Raising a lower bound with dressed operators: 8 electrons in 6 orbitals of 2-azetidinone with its C2–N bond stretched to 2.20 Å

2-azetidinone (C₃H₅NO, SMILES O=C1CCN1, with its heavy atoms numbered from the left), with its C2–N bond stretched from 1.35 to 2.20 Å. Bond lengths in Å: O–C2 1.16. We keep 8 electrons in 6 atom-centred combinations of RHF/6-31G orbitals, and freeze the other 30. They are 1 = sp(C2→N), 2 = sp(N→C2), 3 = p(O), 4 = p(C2), 5 = p′(O), 6 = sp(N).

Let a_p and b_p remove an up and a down electron from orbital p, and E_pq = a_p†a_q + b_p†b_q. Then H = Σ h_pq E_pq + ½ Σ (pq|rs) (E_pq E_rs − δ_qr E_ps) is defined by these rounded integrals, with h_pq = h_qp and (pq|rs) = (qp|rs) = (rs|pq). Any others are set to zero. That can drop small repulsion integrals, apart from their mean field, which we add to h. With that and the rounding, this H is only a model of the active space. Energies are in millihartree.
h11 = −2823, h22 = −2810, h33 = −3275, h44 = −2664, h55 = −3280, h66 = −2873, h12 = −68, h13 = 9, h14 = 4, h15 = 146, h16 = −20, h24 = −1, h25 = 25, h26 = −182, h34 = −156, h36 = 4, h45 = 6, h46 = −10, h56 = −1
(11|11) = 669, (11|22) = 314, (11|33) = 364, (11|44) = 576, (11|55) = 371, (11|66) = 250, (22|22) = 672, (22|33) = 187, (22|44) = 264, (22|55) = 190, (22|66) = 586, (33|33) = 833, (33|44) = 377, (33|55) = 744, (33|66) = 160, (44|44) = 641, (44|55) = 368, (44|66) = 217, (55|55) = 823, (55|66) = 163, (66|66) = 756
(12|12) = 9, (14|14) = 40, (15|15) = 5, (26|26) = 66, (34|34) = 5, (35|35) = 42
(11|12) = −10, (11|14) = −3, (11|15) = 2, (11|16) = −10, (11|25) = 2, (11|26) = 27, (11|34) = −5, (11|46) = −4, (22|14) = −4, (22|15) = 8, (22|16) = 3, (22|23) = −2, (22|25) = −12, (22|26) = 38, (22|34) = −3, (22|56) = −2, (33|12) = −11, (33|14) = −2, (33|15) = 7, (33|16) = −5, (33|25) = −11, (33|26) = 11, (33|34) = −14, (33|46) = −3, (44|12) = −16, (44|14) = −3, (44|16) = −10, (44|24) = 2, (44|25) = 2, (44|26) = 18, (44|34) = −4, (44|46) = −6, (55|12) = −12, (55|15) = 8, (55|16) = −5, (55|25) = −12, (55|26) = 12, (55|34) = −13, (55|46) = −3, (66|12) = −11, (66|14) = 2, (66|15) = 6, (66|16) = 8, (66|25) = −11, (66|26) = 7, (66|34) = −2, (66|36) = 2, (66|46) = −2, (66|56) = −2
(12|26) = 5, (14|26) = 2, (14|35) = −4, (15|34) = −3, (16|26) = −4, (24|26) = 2, (26|56) = −2

E₀ is the lowest energy of this finite-basis H for 8 electrons with total spin 0. ⟨H⟩ is linear in the moments γ_pq = ⟨E_pq⟩ and Γ(pq|rs) = ⟨E_pq E_rs⟩ − δ_qr γ_ps, the spin-free one- and two-electron reduced density matrices (RDMs). As H is real, we can take the state to be real, with γ_pq = γ_qp and Γ(pq|rs) = Γ(rs|pq) = Γ(qp|sr). Minimizing ⟨H⟩ over all values of the moments that meet a chosen set of necessary conditions is a semidefinite program, and gives a lower bound (the variational 2-RDM method, or bootstrap).

Our operators are the excitations E_pq, the triplet excitations M_pq = √6 b_p†a_q, the singlet pairs S_pq = b_q a_p + b_p a_q, the triplet pairs T_pq = √6 a_q a_p, the hole pairs S† and T†, and c_p = √2 a_p and c†. The square roots only clear fractions. Averaging a state over all directions of its spin leaves γ and Γ unchanged, so we always do so, for trial states too. Then γ and Γ determine the averages of our operators' products. Normal ordering gives
⟨E_pq†E_rs⟩ = δ_pr γ_qs + Γ(qp|rs)
⟨M_pq†M_rs⟩ = 3δ_pr γ_qs − Γ(qp|rs) − 2Γ(qs|rp)
⟨S_pq†S_rs⟩ = Γ(pr|qs) + Γ(ps|qr)

The N-representability conditions that we impose are:
- Sum rules, two for the number of electrons and one for the total spin: Σ γ_pp = 8, Σ_r Γ(pq|rr) = 7γ_pq and Σ_r Γ(pr|rq) = −2γ_pq.
- Box bounds: 0 ≤ γ_pp ≤ 2, 0 ≤ Γ(pp|qq) ≤ 4, and any other γ is within ±1 and Γ within ±2.
- ⟨A†A⟩ ≥ 0 for each single operator A above.
- The square O†O has ⟨O†O⟩ ≥ 0 for every real combination O of the operators in a chosen basis, so that their moment matrix ⟨A†B⟩ is positive semidefinite. It has a block for each type of operator, and the constant 1 counts as type E. Complete blocks give the P (S, T), Q (S†, T†) and G (E, M) conditions.

This H is small enough to diagonalize, so we do that first. To make a trial state, we take the main kets of the exact lowest state, and optimize and round their amplitudes. This trial state, which we don't normalize, gives an upper bound. In its kets, pq creates the singlet pair a_p†b_q† + a_q†b_p†, and pp creates a_p†b_p†.
ψ = 50|12 33 55 66⟩ + 50|12 34 55 66⟩ + 50|22 34 55 66⟩ + 48|22 33 55 66⟩ − 40|15 22 33 66⟩ + 38|11 25 33 66⟩ − 25|15 22 34 66⟩ + 24|22 44 55 66⟩ + 22|12 44 55 66⟩ + 21|11 25 34 66⟩ + 19|11 33 55 66⟩ + 17|11 34 55 66⟩ + 16|11 22 33 66⟩ + 7|11 44 55 66⟩ − 7|15 22 44 66⟩ + 6|11 22 34 66⟩ + 6|11 25 44 66⟩ − 5|15 22 33 46⟩ + 5|22 33 46 55⟩ − 5|22 36 44 55⟩ + 3|12 33 46 55⟩ + 3|14 23 55 66⟩ + 2|11 22 33 46⟩ + 2|11 25 33 46⟩ − 2|12 36 44 55⟩ − 2|14 22 35 66⟩ + 2|15 22 36 44⟩ − 2|16 22 33 55⟩ − |11 22 34 55⟩ − |11 25 36 44⟩ − |11 26 34 55⟩ − |12 33 45 66⟩ + |12 35 44 66⟩ − |16 22 34 55⟩ − |22 33 45 66⟩
Its energy is U ≈ −14506.663, and its correlation energy, counted from the determinant of its most occupied natural orbitals, is 80. The orbitals hold 0.95, 1.37, 1.35, 0.66, 1.68 and 1.99 electrons. By the gap we mean U minus the lower bound, and by a gain or loss a rise or fall of the lower bound. We also solve with complete blocks beforehand, and use that bound and E₀ to judge our progress and decide when to stop.

We start with these operators in the basis:
Complete blocks: S†, T†
The bound is then −14693.6.

The solver's cost grows with the size of the moment matrix, so here we add dressed operators: fixed combinations of up to 6 terms, each of which takes only one row. To find candidates, we take the matrix that each block would have if it were complete, as 1 − θ times its value at the minimizer plus θ times its value in ψ. We search it for small submatrices with a negative eigenvalue, and round the lowest eigenvectors of the most promising. There are three ways to use each: imposing only its own square, adding it to the basis as one operator, so that it can mix with the others in its block, and adding each of its terms separately. Each way includes the one before. At each step we try each candidate as one operator, and keep the one that gains most. Afterwards we compare the three ways for the winner and a random sample of the others. Choices are made before rounding, and ties or very near ties are broken arbitrarily. Gains, losses and computed bounds follow from the rounded gaps, so a very small gain or loss shows as zero. Moments, matrix entries, weights and other diagnostics are each rounded from unrounded values, so they can disagree in the last digits, or show as zero when small. Numbers are computed in floating point unless they are called proved. Proved bounds are rounded outwards, and the windows between them come from the printed numbers, as do percentages. By the minimizer we mean the optimal moments, taken near their analytic centre if they aren't unique.

The dual solution is a certificate: it writes ⟨H⟩ as the bound plus nonnegative terms, such as weighted squares. A term's slack is its value in ψ, so the slacks add up to the gap and show where the bound, or ψ, falls short. In a tight certificate, an operator's square can therefore have a large weight only if the operator nearly annihilates ψ. A certificate's split into squares isn't unique, so squares that we quote in different places can come from different splits.

Step 1. The gap is 186.9. We try 16 candidates, and show 4.
Slack in each block or other part of the certificate, leaving out any that rounds to zero: single operators 17, S† 109, T† 61.
Terms with most slack, taking at most one from each block: the square of S11† + 0.89 S33† − 0.89 S12† + 0.88 S44† + … with weight 14 has 52; the square of T14† + 0.87 T35† + 0.6 T13† + 0.37 T45† + … with weight 51 has 40.
The off-diagonal moments that lower the minimizer's energy most, relative to ψ, are γ12 = 0.86 (0.75 in ψ; coefficient −136 in ⟨H⟩, counting every term with this moment), γ26 = 0.042 (0.010 in ψ; coefficient −364 in ⟨H⟩) and Γ(11|12) = 0.79 (0.30 in ψ; coefficient −20 in ⟨H⟩).
The minimizer has Γ(12|43) = 1.01 (0.64 in ψ; coefficient 0 in ⟨H⟩), Γ(22|44) = 1.57 (0.89 in ψ), Γ(11|33) = 1.79 (1.35 in ψ), γ33 = 1.09, γ44 = 1.00, Γ(13|31) = −0.32, Γ(13|42) = −0.06 and Γ(24|42) = −0.15. For O = M13 + M24,
⟨O†O⟩ = [3γ33 − 2Γ(11|33) − Γ(13|31)] + [3γ44 − 2Γ(22|44) − Γ(24|42)] − 2[2Γ(12|43) + Γ(13|42)] = 0.01 + 0.01 − 3.92 = −3.90, against 0.73 in ψ.
θ | O | ⟨O†O⟩ | in ψ | gain from its square | as one operator | as separate terms
0.7 | E33 − 0.8 E34 + 0.7 E21 − 0.7 E22 − 0.6 E11 + 0.5 E12 | −6.8 | 0.29 | 48.2 | 48.2 | 56.3
0.7 | M23 − 0.8 M24 + 0.5 M14 | −5.5 | 0.22 | 38.7 | 38.7 | 40.2
0 | M13 + M24 | −3.9 | 0.73 | 33.8 | 33.8 | 37.4
0 | M23 + 0.9 M14 | −3.6 | 0.35 | 34.8 | 34.8 | 35.2
We keep E33 − 0.8 E34 + 0.7 E21 − 0.7 E22 − 0.6 E11 + 0.5 E12. The operator E34 − 0.7 E33 takes an electron from the antibonding combination of p(C2) and p(O), φ4 − 0.7φ3 (where φ_p is orbital p), which holds only 0.07 electrons. So its square averages to only 0.14 in ψ, against 1.2 for E34 alone.

Step 2. The gap is 138.7. We try 11 candidates, and show 5.
Slack by part: single operators 5, E 4, S† 81, T† 49.
Terms with most slack: the square of S44† + 0.76 S11† + 0.67 S55† + 0.67 S22† + … with weight 16 has 39; the square of T14† + 0.78 T35† + 0.77 T45† + 0.35 T13† + … with weight 56 has 32.
Off the diagonal, the energy is lowered most by Γ(14|14) = −0.55 (0.00 in ψ; coefficient 40 in ⟨H⟩), γ15 = −0.62 (−0.54 in ψ; coefficient 292 in ⟨H⟩) and Γ(26|62) = −1.50 (−1.36 in ψ; coefficient 66 in ⟨H⟩).
The minimizer has Γ(13|14) = 0.57 (0.00 in ψ; coefficient 0 in ⟨H⟩) and Γ(13|54) = 0.57 (0.00 in ψ; coefficient 0 in ⟨H⟩). For A = E13, B = E14, C = E41 and D = E45,
⟨A†A⟩ = γ33 + Γ(13|31) = 0.41
⟨A†B⟩ = γ34 + Γ(13|41) = 0.59, ⟨B†B⟩ = γ44 + Γ(14|41) = 0.48
⟨A†C⟩ = Γ(13|14) = 0.57, ⟨B†C⟩ = Γ(14|14) = −0.55, ⟨C†C⟩ = γ11 + Γ(14|41) = 0.67
⟨A†D⟩ = Γ(13|54) = 0.57, ⟨B†D⟩ = Γ(14|54) = −0.55, ⟨C†D⟩ = γ15 + Γ(14|45) = −0.55, ⟨D†D⟩ = γ55 + Γ(45|54) = 0.71
So O = A − B − 0.9C − 0.9D has ⟨O†O⟩ = −4.1, against 0.93 in ψ.
θ | O | ⟨O†O⟩ | in ψ | gain from its square | as one operator | as separate terms
0 | E13 − E14 − 0.9 E41 − 0.9 E45 + 0.7 E42 | −6.0 | 0.45 | 27.3 | 27.4 | 28.8
0 | E13 − E14 − 0.9 E41 − 0.9 E45 | −4.1 | 0.93 | 24.1 | 24.3 | 27.7
0 | M13 − 0.9 M14 + 0.9 M45 + 0.8 M41 − 0.7 M42 | −12 | 1.3 | 22.3 | 22.3 | 22.4
0 | M13 − 0.9 M14 + 0.9 M41 + 0.9 M45 | −8.1 | 2.8 | 17.8 | 17.8 | 18.2
0 | M54 + 0.9 M31 + 0.4 M42 | −2.9 | 0.59 | 16.8 | 16.8 | 16.9
We keep E13 − E14 − 0.9 E41 − 0.9 E45 + 0.7 E42. The operator E14 − 0.7 E13 takes an electron from the antibonding combination of p(C2) and p(O), φ4 − 0.7φ3, which holds only 0.07 electrons. So its square averages to only 0.059 in ψ, against 0.35 for E14 alone.

Step 3. The gap is 111.3. We try 15 candidates, and show 5.
The minimizer has Γ(44|55) = 1.40 (1.18 in ψ), Γ(55|55) = 0.95 (1.39 in ψ), γ55 = 1.47 (1.68 in ψ), γ44 = 0.76, Γ(34|43) = 0.65, Γ(34|44) = 0.19, Γ(34|55) = 1.39 and Γ(44|44) = 0.06. For O = E44 − 0.8 E55 + 0.6 E34,
⟨O†O⟩ = [γ44 + Γ(44|44)] + 0.64[γ55 + Γ(55|55)] + 0.36[γ44 + Γ(34|43)] − 1.6Γ(44|55) + 1.2Γ(34|44) − 0.96Γ(34|55) = 0.82 + 1.55 + 0.51 − 2.24 + 0.23 − 1.33 = −0.46, against 0.12 in ψ.
θ | O | ⟨O†O⟩ | in ψ | gain from its square | as one operator | as separate terms
0 | E44 − 0.9 E55 + 0.5 E34 + 0.5 E52 | −0.71 | 0.19 | 12.3 | 35.7 | 43.0
0.7 | E44 + 0.9 E34 − 0.9 E55 + 0.8 E11 − 0.8 E33 − 0.7 E51 | −2.0 | 0.25 | 51.6 | 52.4 | 66.2
0 | E44 + 0.8 E11 − 0.8 E55 − 0.7 E33 + 0.7 E34 | −1.6 | 0.63 | 26.0 | 26.0 | 47.3
0 | E44 − 0.8 E55 + 0.6 E34 | −0.46 | 0.12 | 8.8 | 23.1 | 24.2
0.7 | S13 − S14 − 0.4 S23 + 0.4 S35 | −0.40 | 0.066 | 2.0 | 2.0 | 3.9
We keep E44 + 0.9 E34 − 0.9 E55 + 0.8 E11 − 0.8 E33 − 0.7 E51. The operator E33 − 1.5 E34 takes an electron from the antibonding combination of p(O) and p(C2), φ3 − 1.5φ4, which holds only 0.07 electrons. So its square averages to only 0.32 in ψ, against 2.2 for E33 alone.

Step 4. The gap is 58.9. We try 14 candidates, and show 5.
Slack by part: E 19, S† 30, T† 10.
Off the diagonal, the energy is lowered most by γ26 = 0.07 (0.01 in ψ; coefficient −364 in ⟨H⟩), Γ(14|41) = −0.43 (−0.31 in ψ; coefficient 40 in ⟨H⟩), Γ(14|14) = −0.10 (0.00 in ψ; coefficient 40 in ⟨H⟩) and γ12 = 0.774 (0.747 in ψ; coefficient −136 in ⟨H⟩).
The minimizer has γ22 = 1.14 (1.37 in ψ) and Γ(11|11) = 0.58 (0.34 in ψ). For A = M12, B = M11 and C = M15,
⟨A†A⟩ = 3γ22 − 2Γ(11|22) − Γ(12|21) = 1.35
⟨A†B⟩ = 3γ12 − 3Γ(11|12) = 1.21, ⟨B†B⟩ = 3γ11 − 3Γ(11|11) = 1.56
⟨A†C⟩ = 3γ25 − 2Γ(11|25) − Γ(12|51) = 0.93, ⟨B†C⟩ = 3γ15 − 3Γ(11|15) = −0.89, ⟨C†C⟩ = 3γ55 − 2Γ(11|55) − Γ(15|51) = 2.01
So O = A − 0.9B − 0.7C has ⟨O†O⟩ = −1.0, against 0.17 in ψ.
θ | O | ⟨O†O⟩ | in ψ | gain from its square | as one operator | as separate terms
0.7 | E22 − 0.7 E21 − 0.5 E25 − 0.5 E44 + 0.3 E43 − 0.3 E55 | −0.92 | 0.078 | 13.9 | 15.7 | 28.0
0 | E22 − 0.7 E21 − 0.5 E44 − 0.4 E25 | −0.69 | 0.25 | 6.8 | 11.9 | 15.9
0 | M52 − 0.9 M11 + 0.9 M12 − 0.9 M51 − 0.7 M15 | −3.0 | 0.22 | 6.9 | 6.9 | 7.9
0 | M12 − 0.9 M11 − 0.7 M15 | −1.0 | 0.17 | 3.2 | 3.2 | 3.2
0.7 | S22 − 0.9 S12 − 0.5 S25 | −1.2 | 0.08 | 11.6 | 11.6 | 12.1
We keep E22 − 0.7 E21 − 0.5 E25 − 0.5 E44 + 0.3 E43 − 0.3 E55. The operator E43 − 1.5 E44 takes an electron from the antibonding combination of p(O) and p(C2), φ3 − 1.5φ4, which holds only 0.07 electrons. So its square averages to only 0.30 in ψ, against 1.9 for E43 alone.

Step 5. The gap is 43.2. We try 12 candidates, and show 6.
Slack by part: E 20.3, S† 17.4, T† 5.5.
Terms with most slack: the square of E55 − 0.98 E34 − 0.91 E44 + 0.89 E33 + … with weight 49 has 15; the square of S11† + 0.86 S44† − 0.6 S33† + 0.53 S22† + … with weight 16 has 5.
Off the diagonal, the energy is lowered most by γ15 = −0.572 (−0.544 in ψ; coefficient 292 in ⟨H⟩), Γ(14|14) = −0.16 (0.00 in ψ; coefficient 40 in ⟨H⟩) and γ26 = 0.022 (0.010 in ψ; coefficient −364 in ⟨H⟩).
The minimizer has Γ(44|55) = 1.29 (1.18 in ψ) and Γ(15|55) = −0.53 (−0.49 in ψ; coefficient 16 in ⟨H⟩). For A = E51, B = E55, C = E44 and D = E52,
⟨A†A⟩ = γ11 + Γ(15|51) = 0.50
⟨A†B⟩ = γ15 + Γ(15|55) = −1.10, ⟨B†B⟩ = γ55 + Γ(55|55) = 2.97
⟨A†C⟩ = Γ(15|44) = −0.31, ⟨B†C⟩ = Γ(44|55) = 1.29, ⟨C†C⟩ = γ44 + Γ(44|44) = 0.78
⟨A†D⟩ = γ12 + Γ(15|52) = −0.15, ⟨B†D⟩ = γ25 + Γ(25|55) = 0.78, ⟨C†D⟩ = Γ(25|44) = 0.20, ⟨D†D⟩ = γ22 + Γ(25|52) = 0.50
So O = A + 0.8B − 0.7C − 0.6D has ⟨O†O⟩ = −0.21, against 0.093 in ψ.
θ | O | ⟨O†O⟩ | in ψ | gain from its square | as one operator | as separate terms
0 | E51 + 0.8 E55 − 0.7 E44 − 0.6 E52 | −0.21 | 0.093 | 1.3 | 6.8 | 9.2
0.7 | E44 − E51 − 0.7 E55 + 0.6 E52 − 0.3 E43 | −0.31 | 0.080 | 1.3 | 8.8 | 12.8
0 | M14 − M41 + 0.7 M42 − 0.6 M13 − 0.6 M45 | −1.8 | 0.56 | 1.4 | 1.4 | 1.4
0.7 | M14 − 0.7 M41 − 0.6 M53 + 0.5 M42 − 0.4 M45 − 0.3 M13 | −1.2 | 0.26 | 1.4 | 1.4 | 1.5
0 | S44 + 0.6 S11 − 0.4 S12 − 0.4 S34 | −0.56 | 0.16 | 1.2 | 1.2 | 1.4
0.7 | S44 + 0.7 S11 + 0.4 S15 − 0.4 S34 − 0.3 S12 | −0.83 | 0.065 | 2.1 | 2.1 | 2.1
We keep E44 − E51 − 0.7 E55 + 0.6 E52 − 0.3 E43. To see why E44 and E55 go together, note that E44|12 34 55 66⟩ = 0.5 E55|12 34 55 66⟩. So this ket of ψ is annihilated by E44 − 0.5 E55. Its square averages to 0.35 in ψ, against 0.76 for E44 alone.

Step 6. The gap is 34.4. We try 14 candidates, and show 6.
The minimizer has Γ(33|34) = 0.68 (0.64 in ψ; coefficient −28 in ⟨H⟩) and Γ(11|33) = 1.43 (1.35 in ψ). For A = E33, B = E34 and C = E11,
⟨A†A⟩ = γ33 + Γ(33|33) = 2.19
⟨A†B⟩ = γ34 + Γ(33|34) = 1.555, ⟨B†B⟩ = γ44 + Γ(34|43) = 1.13
⟨A†C⟩ = Γ(11|33) = 1.43, ⟨B†C⟩ = Γ(11|34) = 0.76, ⟨C†C⟩ = γ11 + Γ(11|11) = 1.23
So O = A − B − 0.5C has ⟨O†O⟩ = −0.15, against 0.11 in ψ.
θ | O | ⟨O†O⟩ | in ψ | gain from its square | as one operator | as separate terms
0 | E11 − 0.9 E33 + 0.8 E34 − 0.8 E61 − 0.3 E12 + 0.3 E15 | −0.41 | 0.12 | 2.7 | 6.7 | 10.8
0 | E33 − E34 − 0.5 E11 | −0.15 | 0.11 | 1.9 | 5.7 | 6.2
0 | E33 − E34 − 0.7 E11 + 0.2 E12 | −0.20 | 0.11 | 2.4 | 5.3 | 7.3
0 | E33 − 0.9 E34 + 0.8 E61 − 0.6 E11 | −0.27 | 0.12 | 2.4 | 6.3 | 7.8
0 | M14 − 0.8 M41 − 0.7 M13 + 0.6 M42 − 0.4 M45 | −1.4 | 0.40 | 1.8 | 1.8 | 2.0
0.7 | S11 + S44 + 0.7 S15 − 0.4 S12 − 0.4 S34 + 0.2 S55 | −1.2 | 0.07 | 3.4 | 3.4 | 3.7
We keep E11 − 0.9 E33 + 0.8 E34 − 0.8 E61 − 0.3 E12 + 0.3 E15. Note that E34|12 34 55 66⟩ = E33|12 33 55 66⟩ and E34|14 23 55 66⟩ = −0.5 E33|12 33 55 66⟩. In ψ, |12 34 55 66⟩, |14 23 55 66⟩ and |12 33 55 66⟩ have amplitudes 50, 3 and 50, so they cancel in E34 − 0.97 E33. Its square averages to 0.30 in ψ, against 1.2 for E34 alone.

Step 7. The gap is 27.74. We try 13 candidates, and show 4.
Terms with most slack: the square of E33 − 0.87 E34 + 0.81 E51 − 0.79 E11 + … with weight 45 has 5; the square of S11† + 0.7 S44† + 0.7 S34† + 0.64 S12† + … with weight 19 has 5; the square of T35† − 0.68 T16† + 0.64 T45† − 0.55 T56† + … with weight 31 has 2.1.
Off the diagonal, the energy is lowered most by γ26 = 0.034 (0.010 in ψ; coefficient −364 in ⟨H⟩), Γ(14|14) = −0.20 (0.00 in ψ; coefficient 40 in ⟨H⟩) and Γ(14|41) = −0.38 (−0.31 in ψ; coefficient 40 in ⟨H⟩).
The minimizer has Γ(14|14) = −0.20 (0.00 in ψ; coefficient 40 in ⟨H⟩) and Γ(14|24) = 0.18 (0.00 in ψ; coefficient 0 in ⟨H⟩). For A = S44, B = S11, C = S12 and D = S34,
⟨A†A⟩ = 2Γ(44|44) = 0.25
⟨A†B⟩ = 2Γ(14|14) = −0.40, ⟨B†B⟩ = 2Γ(11|11) = 0.74
⟨A†C⟩ = 2Γ(14|24) = 0.35, ⟨B†C⟩ = 2Γ(11|12) = 0.62, ⟨C†C⟩ = Γ(11|22) + Γ(12|21) = 1.27
⟨A†D⟩ = 2Γ(34|44) = 0.49, ⟨B†D⟩ = 2Γ(13|14) = 0.18, ⟨C†D⟩ = Γ(13|24) + Γ(14|23) = −0.11, ⟨D†D⟩ = Γ(33|44) + Γ(34|43) = 1.18
So O = A + 0.7B − 0.5C − 0.4D has ⟨O†O⟩ = −0.76, against 0.22 in ψ.
θ | O | ⟨O†O⟩ | in ψ | gain from its square | as one operator | as separate terms
0 | E14 + 0.8 E41 − 0.6 E13 − 0.6 E42 − 0.6 E54 − 0.5 E24 | −0.55 | 0.36 | 0.64 | 1.92 | 2.86
0 | E33 − 0.9 E22 − 0.7 E34 − 0.6 E63 + 0.5 E21 | −0.20 | 0.068 | 1.37 | 3.00 | 5.27
0 | S44 + 0.7 S11 − 0.5 S12 − 0.4 S34 | −0.76 | 0.22 | 1.10 | 1.10 | 1.21
0.7 | S44 − 0.7 S12 + 0.5 S11 + 0.4 S22 − 0.4 S34 | −1.1 | 0.06 | 1.46 | 1.46 | 1.57
We keep E33 − 0.9 E22 − 0.7 E34 − 0.6 E63 + 0.5 E21. Note that E33|15 22 33 66⟩ = E22|15 22 33 66⟩. So this ket of ψ is annihilated by E33 − E22. Its square averages to 0.60 in ψ, against 2.2 for E33 alone.

Step 8. The gap is 24.74. We try 15 candidates, and show 5.
The minimizer has Γ(14|14) = −0.23 (0.00 in ψ; coefficient 40 in ⟨H⟩), Γ(11|11) = 0.30, Γ(13|14) = 0.06, Γ(33|44) = 0.63, Γ(34|43) = 0.57, Γ(34|44) = 0.27 and Γ(44|44) = 0.07. For O = S44 + 0.6 S11 − 0.4 S34,
⟨O†O⟩ = 2Γ(44|44) + 0.72Γ(11|11) + 0.16[Γ(33|44) + Γ(34|43)] + 2.4Γ(14|14) − 1.6Γ(34|44) − 0.96Γ(13|14) = 0.14 + 0.22 + 0.19 − 0.55 − 0.43 − 0.06 = −0.49, against 0.26 in ψ.
θ | O | ⟨O†O⟩ | in ψ | gain from its square | as one operator | as separate terms
0 | E41 + 0.9 E14 − 0.7 E42 − 0.6 E13 − 0.5 E24 + 0.4 E45 | −0.43 | 0.28 | 0.90 | 1.77 | 2.17
0.7 | M14 − 0.7 M13 − 0.7 M41 + 0.6 M42 − 0.4 M45 | −1.7 | 0.37 | 3.09 | 3.09 | 3.37
0 | S44 + 0.7 S11 − 0.7 S12 − 0.4 S34 + 0.3 S22 | −1.5 | 0.12 | 3.18 | 3.18 | 3.72
0.7 | S44 + 0.5 S11 − 0.4 S34 − 0.3 S12 | −0.79 | 0.11 | 3.09 | 3.09 | 3.24
0 | S44 + 0.6 S11 − 0.4 S34 | −0.49 | 0.26 | 1.98 | 1.98 | 2.74
We keep S44 + 0.7 S11 − 0.7 S12 − 0.4 S34 + 0.3 S22. Note that S12|12 34 55 66⟩ = S22|22 34 55 66⟩ and S12|14 23 55 66⟩ = −0.5 S22|22 34 55 66⟩. In ψ, |12 34 55 66⟩, |14 23 55 66⟩ and |22 34 55 66⟩ have amplitudes 50, 3 and 50, so they cancel in S12 − 0.97 S22. Its square averages to 0.40 in ψ, against 1.2 for S12 alone.

Step 9. The gap is 21.56. We try 12 candidates, and show 6.
The minimizer has Γ(14|54) = −0.18 (0.00 in ψ; coefficient 0 in ⟨H⟩) and Γ(14|14) = −0.09 (0.00 in ψ; coefficient 40 in ⟨H⟩). For A = S44, B = S11, C = S15 and D = S34,
⟨A†A⟩ = 2Γ(44|44) = 0.23
⟨A†B⟩ = 2Γ(14|14) = −0.18, ⟨B†B⟩ = 2Γ(11|11) = 0.69
⟨A†C⟩ = 2Γ(14|54) = −0.37, ⟨B†C⟩ = 2Γ(11|15) = −0.58, ⟨C†C⟩ = Γ(11|55) + Γ(15|51) = 1.06
⟨A†D⟩ = 2Γ(34|44) = 0.53, ⟨B†D⟩ = 2Γ(13|14) = −0.08, ⟨C†D⟩ = Γ(13|54) + Γ(14|53) = 0.18, ⟨D†D⟩ = Γ(33|44) + Γ(34|43) = 1.26
So O = A + 0.5B + 0.5C − 0.4D has ⟨O†O⟩ = −0.43, against 0.14 in ψ.
θ | O | ⟨O†O⟩ | in ψ | gain from its square | as one operator | as separate terms
0 | M54 − 0.8 M41 + 0.6 M42 − 0.5 M45 − 0.5 M53 | −1.3 | 0.26 | 0.90 | 0.90 | 0.97
0 | M54 − 0.8 M41 + 0.6 M42 − 0.5 M45 | −0.84 | 0.44 | 0.62 | 0.62 | 0.63
0.7 | M54 − 0.7 M41 − 0.7 M53 + 0.5 M35 + 0.5 M42 − 0.2 M23 | −1.3 | 0.16 | 1.08 | 1.08 | 1.24
0 | S44 + 0.5 S11 + 0.5 S15 − 0.4 S34 | −0.43 | 0.14 | 1.34 | 1.94 | 2.02
0 | S44 + 0.7 S15 + 0.5 S11 − 0.4 S34 + 0.3 S55 | −0.72 | 0.14 | 1.57 | 2.00 | 2.19
0 | S44 + 0.8 S11 + 0.5 S15 − 0.3 S12 − 0.3 S33 | −0.57 | 0.12 | 1.06 | 1.57 | 2.06
We keep S44 + 0.7 S15 + 0.5 S11 − 0.4 S34 + 0.3 S55. Note that S15|15 22 34 66⟩ = S55|22 34 55 66⟩ and S15|14 22 35 66⟩ = −0.5 S55|22 34 55 66⟩. In ψ, |15 22 34 66⟩, |14 22 35 66⟩ and |22 34 55 66⟩ have amplitudes −25, −2 and 50, so they cancel in S15 + 0.48 S55. Its square averages to 0.65 in ψ, against 1.0 for S15 alone.

Step 10. The gap is 19.56. We try 13 candidates, and show 4.
Slack by part: E 6.3, S 0.4, S† 7.9, T† 5.0.
Terms with most slack: the square of E33 − 0.97 E44 − 0.88 E34 − 0.74 E11 + … with weight 71 has 4.4; the square of S14† + 0.86 S24† − 0.49 S26† − 0.33 S35† + … with weight 28 has 2.5.
The minimizer has γ33 = 1.30 (1.35 in ψ) and Γ(14|32) = −0.28 (−0.32 in ψ; coefficient 0 in ⟨H⟩). For A = E23, B = E13, C = E14 and D = E24,
⟨A†A⟩ = γ33 + Γ(23|32) = 0.331
⟨A†B⟩ = Γ(13|32) = −0.481, ⟨B†B⟩ = γ33 + Γ(13|31) = 0.703
⟨A†C⟩ = Γ(14|32) = −0.282, ⟨B†C⟩ = γ34 + Γ(13|41) = 0.449, ⟨C†C⟩ = γ44 + Γ(14|41) = 0.33
⟨A†D⟩ = γ34 + Γ(23|42) = 0.264, ⟨B†D⟩ = Γ(13|42) = −0.333, ⟨C†D⟩ = Γ(14|42) = −0.264, ⟨D†D⟩ = γ44 + Γ(24|42) = 0.27
So O = A + 0.8B − 0.6C − 0.6D has ⟨O†O⟩ = −0.053, against 0.028 in ψ.
θ | O | ⟨O†O⟩ | in ψ | gain from its square | as one operator | as separate terms
0.7 | E53 − 0.9 E14 − 0.4 E31 + 0.4 E32 − 0.2 E35 − 0.1 E26 | −0.11 | 0.015 | 0.12 | 0.39 | 0.64
0 | E23 + 0.8 E13 − 0.6 E14 − 0.6 E24 | −0.053 | 0.028 | 0.62 | 0.84 | 1.38
0 | M24 + 0.9 M31 − 0.7 M23 − 0.6 M32 + 0.4 M35 | −0.76 | 0.19 | 0.23 | 0.23 | 0.23
0.7 | M24 + 0.8 M31 − 0.7 M23 − 0.6 M32 + 0.3 M35 | −0.66 | 0.17 | 0.23 | 0.23 | 0.23
We keep E23 + 0.8 E13 − 0.6 E14 − 0.6 E24. The operator E24 − 0.7 E23 takes an electron from the antibonding combination of p(C2) and p(O), φ4 − 0.7φ3, which holds only 0.07 electrons. So its square averages to only 0.033 in ψ, against 0.23 for E24 alone.

Step 11. The gap is 18.72. We try 14 candidates, and show 5.
Off the diagonal, the energy is lowered most by γ15 = −0.58 (−0.54 in ψ; coefficient 292 in ⟨H⟩), γ26 = 0.020 (0.010 in ψ; coefficient −364 in ⟨H⟩), Γ(14|14) = −0.06 (0.00 in ψ; coefficient 40 in ⟨H⟩) and Γ(14|41) = −0.36 (−0.31 in ψ; coefficient 40 in ⟨H⟩).
θ | O | ⟨O†O⟩ | in ψ | gain from its square | as one operator | as separate terms
0 | E31 + 0.9 E23 − 0.9 E24 − 0.8 E32 + 0.6 E54 + 0.5 E35 | −0.35 | 0.12 | 0.22 | 0.69 | 1.05
0 | E24 − 0.9 E31 − 0.8 E23 + 0.7 E32 − 0.5 E35 | −0.25 | 0.082 | 0.23 | 0.64 | 0.90
0.7 | E53 − 0.9 E14 − 0.6 E31 + 0.6 E32 − 0.3 E35 | −0.15 | 0.036 | 0.13 | 0.54 | 0.81
0 | M24 + M31 − 0.6 M23 − 0.6 M32 + 0.4 M35 | −0.85 | 0.21 | 0.32 | 0.32 | 0.32
0 | M24 + 0.8 M31 − 0.7 M23 − 0.6 M61 − 0.4 M32 | −0.56 | 0.27 | 0.25 | 0.25 | 0.26
We keep E31 + 0.9 E23 − 0.9 E24 − 0.8 E32 + 0.6 E54 + 0.5 E35.

With 11 dressed operators, the bound is −14524.69 and the gap is 18.03. We stop here to keep the program small. The operators' squares alone would leave a gap of 42.1, and their separate terms (33 operators) would leave 7.10.
For comparison, a greedy search with up to 11 plain operators, which also adds many operators at once and prunes them, picks these, with the gap after each: M23 and M24 → 147.8; M31 → 133.1; E11, E33, E34, E44, E51 and E55 → 53.6; E21 and E22 → 45.3.

Completing every block, which gives all of P, Q and G, would leave a gap of 4.28. Adding the T1 and T2 conditions as well, ⟨O†O + OO†⟩ ≥ 0 for every cubic O, would leave 1.664.

The sum-of-squares certificate for the conditions that we chose, rounded to rational numbers and verified in exact arithmetic, proves E₀ ≥ −14524.70. These are some of its main squares:
weight | operator | slack
213 | S35† − 0.23 S13† + 0.16 S45† + 0.07 S23† + … | 0.5
161 | T35† + 0.31 T13† + 0.2 T45† − 0.11 T23† + … | 1.4
152 | S22† + 0.35 S12† + 0.04 S15† + … | 0.3
138 | S55† − 0.26 S15† + 0.08 S33† + 0.04 S25† + … | 0.5
84 | S33† + 0.56 S34† + 0.11 S44† + 0.1 S36† + … | 0.2
72 | T46† + 0.34 T36† − 0.17 T14† − 0.12 T24† + … | 0.2

With the trial state, we have proved −14524.70 ≤ E₀ ≤ −14506.66, a window of 18.04, or 23% of ψ's correlation energy. Our earlier diagonalization gave E₀ ≈ −14508.24, so the lower bound is off by 16.46 and the upper by 1.58.